Counting the levels of PN²¹⁺ under −20.48 at R = 2.5

An electron in ℝ³ has H = −½Δ − 15/r_A − 7/r_B in atomic units, with A and B fixed 2.5 apart. How many states, not counting spin, lie below E = −20.48?

Intervals for energies are rounded outwards (lower ends down, upper ends up). The percentage comes from the printed numbers.

The united atom, of charge 22, has n < 55/16 there, or 1 + 4 + 9 = 14 states. Separate atoms, each shifted by the other charge over R, have 1 + 4 = 5 on A under −442/25 and 1 on B under −362/25. The classical phase space holds 6.10. None of this is a proof.

With ξ = (r_A+r_B)/2.5, η = (r_B−r_A)/2.5 and axial angular momentum ±m, 2r_Ar_B(H + 20.48) splits into
X = −∂(ξ²−1)∂ + m²/(ξ²−1) + 64(ξ²−1) − 55ξ and Y = −∂(1−η²)∂ + m²/(1−η²) + 64(1−η²) − 20η.
Its positive prefactor keeps the number of negative directions, so each pair of eigenvalues with αᵢ + βⱼ < 0 is one level under −20.48, whose united-atom name has l = j+m and n = i+l+1. On Laguerre and Legendre series X and Y are diagonal plus squares. Dropping all squares gives αᵢ ≥ 16(2i+m+1) − m²/4 − 16225/256 and βⱼ ≥ l(l+1) − 20. Keeping the squares among the first N and L coefficients raises these floors, and setting the other coefficients to zero gives ceilings. That brackets the number of levels at each m:
N | L | m=0 | m=1 | m≥2 | states | time
0 | 0 | 0–16 | 0–9 | 0–6 | 0–46 | 2 ms
2 | 3 | 3–12 | 1–6 | 0–2 | 5–28 | 7 ms
3 | 5 | 4–8 | 1–2 | 0–1 | 6–14 | 7 ms
4 | 7 | 4–5 | 1 | 0 | 6–7 | 7 ms
5 | 9 | 4 | 1 | 0 | 6 | 8 ms

Here are the eigenvalues, each certified to a unit in its last place, and the last β with which each α has a negative sum. All of them grow with m, so the first empty m ends the list.
m = 0: α = −41.6, −12.4, 21.0, …; β = −3.8, 26.7, 33.5, 52.0, …. −41.6 pairs up to 33.5 (1sσ to 3dσ); −12.4 pairs up to −3.8 (2sσ).
m = 1: α = −28.1, 3.4, …; β = 12.5, 40.7, …. −28.1 pairs up to 12.5 (2pπ).
m = 2: α = −14.4, …; β = 28.8, …. No sum is negative.
That makes exactly 4 + 2×(1) = 6 states.

Compared with the united atom, 3sσ, 3pσ, 3pπ, 3dπ and 3dδ have risen above −20.48. The last level in is 3dσ, in [−30.6, −30.5], and the first out is 4fσ, in [−16.3, −16.2]. Phase space was 1.7% too high.

At R = 1.25, X's last terms become 16(ξ²−1) − 27.5ξ, and Y's 16(1−η²) − 10η.
m = 0: α = −22.4, −8.8, 8.7, …; β = −1.8, 12.5, 15.3, 21.6, 28.8, …. −22.4 pairs up to 21.6 (1sσ to 4fσ); −8.8 pairs up to −1.8 (2sσ).
m = 1: α = −16.8, −1.0, …; β = 6.5, 17.7, …. −16.8 pairs up to 6.5 (2pπ).
m = 2: α = −11.0, …; β = 14.9, …. No sum is negative.
That makes exactly 5 + 2×(1) = 7 states. From R = 2.5, the list gains 4fσ.

At R = 5, X's last terms become 256(ξ²−1) − 110ξ, and Y's 256(1−η²) − 40η.
m = 0: α = −80.5, −19.3, 45.9, …; β = −7.8, 54.7, 69.7, 112.8, …. −80.5 pairs up to 69.7 (1sσ to 3dσ); −19.3 pairs up to −7.8 (2sσ).
m = 1: α = −51.0, 12.3, …; β = 24.5, 84.9, …. −51.0 pairs up to 24.5 (2pπ).
m = 2: α = −21.4, …; β = 56.8, …. No sum is negative.
That makes exactly 4 + 2×(1) = 6 states.